Four estimates tested against bounds for Rydberg atoms with blockade on an open ladder of three rungs

The bonds ⟨ij⟩ are 1–2, 1–3, 2–4, 3–4, 3–5, 4–6, 5–6. Each atom is 0 or 1 (excited, at energy δ), and bonded atoms are never both excited. Each allowed flip has amplitude −g. On which side of the lowest eigenvalue E₀ do the usual estimates from three moments of a state φ fall?
  (a) g = 2; δ = 1; φ is built from a configuration of lowest energy
  (b) g = 3 on sites 3, 4 and 2 elsewhere; δ = 1 on sites 3, 4 and −3 elsewhere; φ is built from a configuration of lowest energy

Bounds are rounded outwards (lower ones down, upper ones up), while estimates and Ritz values are rounded to the nearest. Percentages come from the rounded numbers as printed.

(a) No off-diagonal element is positive, so by Perron–Frobenius some ground state is nonnegative and has every symmetry. Up to the site permutations (1 5)(2 6) and (1 2)(3 4)(5 6), the amplitudes (with their weights) are ψ₁ on 000000 (1), ψ₂ on 100000 (4), ψ₃ on 001000 (2), ψ₄ on 100100 (4), ψ₅ on 100010 (2), ψ₆ on 100001 (2), ψ₇ on 100110 (2). The weight w counts the configurations that share an amplitude. H is symmetric for the squared norm Σ wψ², and ⟨H⟩ = Σ wψ(Hψ)/Σ wψ². On the amplitudes, H acts as
  (Hψ)₁ = −8ψ₂ − 4ψ₃
  (Hψ)₂ = −2ψ₁ + ψ₂ − 2ψ₄ − 2ψ₅ − 2ψ₆
  (Hψ)₃ = −2ψ₁ + ψ₃ − 4ψ₄
  (Hψ)₄ = −2ψ₂ − 2ψ₃ + 2ψ₄ − 2ψ₇
  (Hψ)₅ = −4ψ₂ + 2ψ₅ − 2ψ₇
  (Hψ)₆ = −4ψ₂ + 2ψ₆
  (Hψ)₇ = −4ψ₄ − 2ψ₅ + 3ψ₇

φ = (1, 0, 0, 0, 0, 0, 0) has Hφ = (0, −2, −2, 0, 0, 0, 0) and H²φ = (24, −2, −2, 8, 8, 8, 0). Its means of H, H² and H³ are 0, 24, 24, so its energy is η = 0, with variance σ² = 24 and third central moment κ = 24. In the span of φ and Hφ, the Ritz values are η + y ± √(y² + σ²) with y = κ/(2σ²), here 1/2 ± √(1/4 + 24) ≈ −4.424, 5.424, and φ's squared overlap with the lower state is p = [1 + y/√(y² + σ²)]/2 ≈ 0.551.

For any positive ψ, the lowest level is a weighted average of the entry-by-entry ratios Hψ/ψ, as the overlap of ψ with that nonnegative ground state shows. So the least ratio is a lower bound (Barta), while ⟨H⟩ is an upper bound. ψ = (60, 32, 27, 18, 19, 16, 13) gives Hψ = (−364, −194, −165, −108, −116, −96, −71), with ratios of about −6.07, −6.06, −6.11, −6, −6.11, −6, −5.46. The least gives E₀ ≥ −55/9 ≥ −6.1112, and ⟨H⟩ = (−21840 − 24832 − 8910 − 7776 − 4408 − 3072 − 1846)/(3600 + 4096 + 1458 + 1296 + 722 + 512 + 338) ≤ −6.0459.

Hence −6.1112 ≤ E₀ ≤ −6.0459, a gap of 1.1% of the trial energy's depth below the best unsymmetrized configuration (at 0). Numerically (uncertified) E₀ ≈ −6.0473, so the lower bound has 98% of the slack.

Set against that enclosure, the estimates from φ (with the Ritz values and p unrounded) are
  Weinstein, η − σ: −4.899, above E₀
  Temple, η − σ²/(β − η) with the upper Ritz value for β: −4.424, above E₀
  Davidson, which multiplies the lower Ritz value's gain on η by 2 − p: −6.412, below E₀
  connected moments, η − σ⁴/κ: −24.000, below E₀
Temple's formula has returned the lower Ritz value, an upper bound: it needs a β that is at most the second level. Weinstein's interval η ± σ always holds some level, but here not the lowest.

(b) Now
  (Hψ)₁ = −8ψ₂ − 6ψ₃
  (Hψ)₂ = −2ψ₁ − 3ψ₂ − 3ψ₄ − 2ψ₅ − 2ψ₆
  (Hψ)₃ = −3ψ₁ + ψ₃ − 4ψ₄
  (Hψ)₄ = −3ψ₂ − 2ψ₃ − 2ψ₄ − 2ψ₇
  (Hψ)₅ = −4ψ₂ − 6ψ₅ − 3ψ₇
  (Hψ)₆ = −4ψ₂ − 6ψ₆
  (Hψ)₇ = −4ψ₄ − 3ψ₅ − 5ψ₇

φ = (0, 0, 0, 0, 1, 0, 0) has Hφ = (0, −2, 0, 0, −6, 0, −3) and H²φ = (16, 18, 0, 12, 53, 8, 33). Its means of H, H² and H³ are −12/2, 106/2, −978/2, so η = −6, with σ² = 17 and κ = 33. The Ritz values are −171/34 ± √(1089/1156 + 17) ≈ −9.265, −0.794, and p ≈ 0.615.

ψ = (40, 42, 19, 28, 59, 32, 47) gives Hψ = (−450, −472, −213, −314, −663, −360, −524), with ratios of about −11.25, −11.24, −11.21, −11.21, −11.24, −11.25, −11.15. The least gives E₀ ≥ −45/4 = −11.25, and ⟨H⟩ = (−18000 − 79296 − 8094 − 35168 − 78234 − 23040 − 49256)/(1600 + 7056 + 722 + 3136 + 6962 + 2048 + 4418) ≤ −11.2207.

Hence −11.25 ≤ E₀ ≤ −11.2207, a gap of 0.56% of the trial energy's depth below the best unsymmetrized configuration (at −6). Numerically E₀ ≈ −11.2209, so the lower bound has over 99% of the slack.

Set against that enclosure, the estimates from φ (with the Ritz values and p unrounded) are
  Weinstein: −10.123, above E₀
  Temple: −9.265, above E₀
  Davidson: −10.524, above E₀
  connected moments: −14.758, below E₀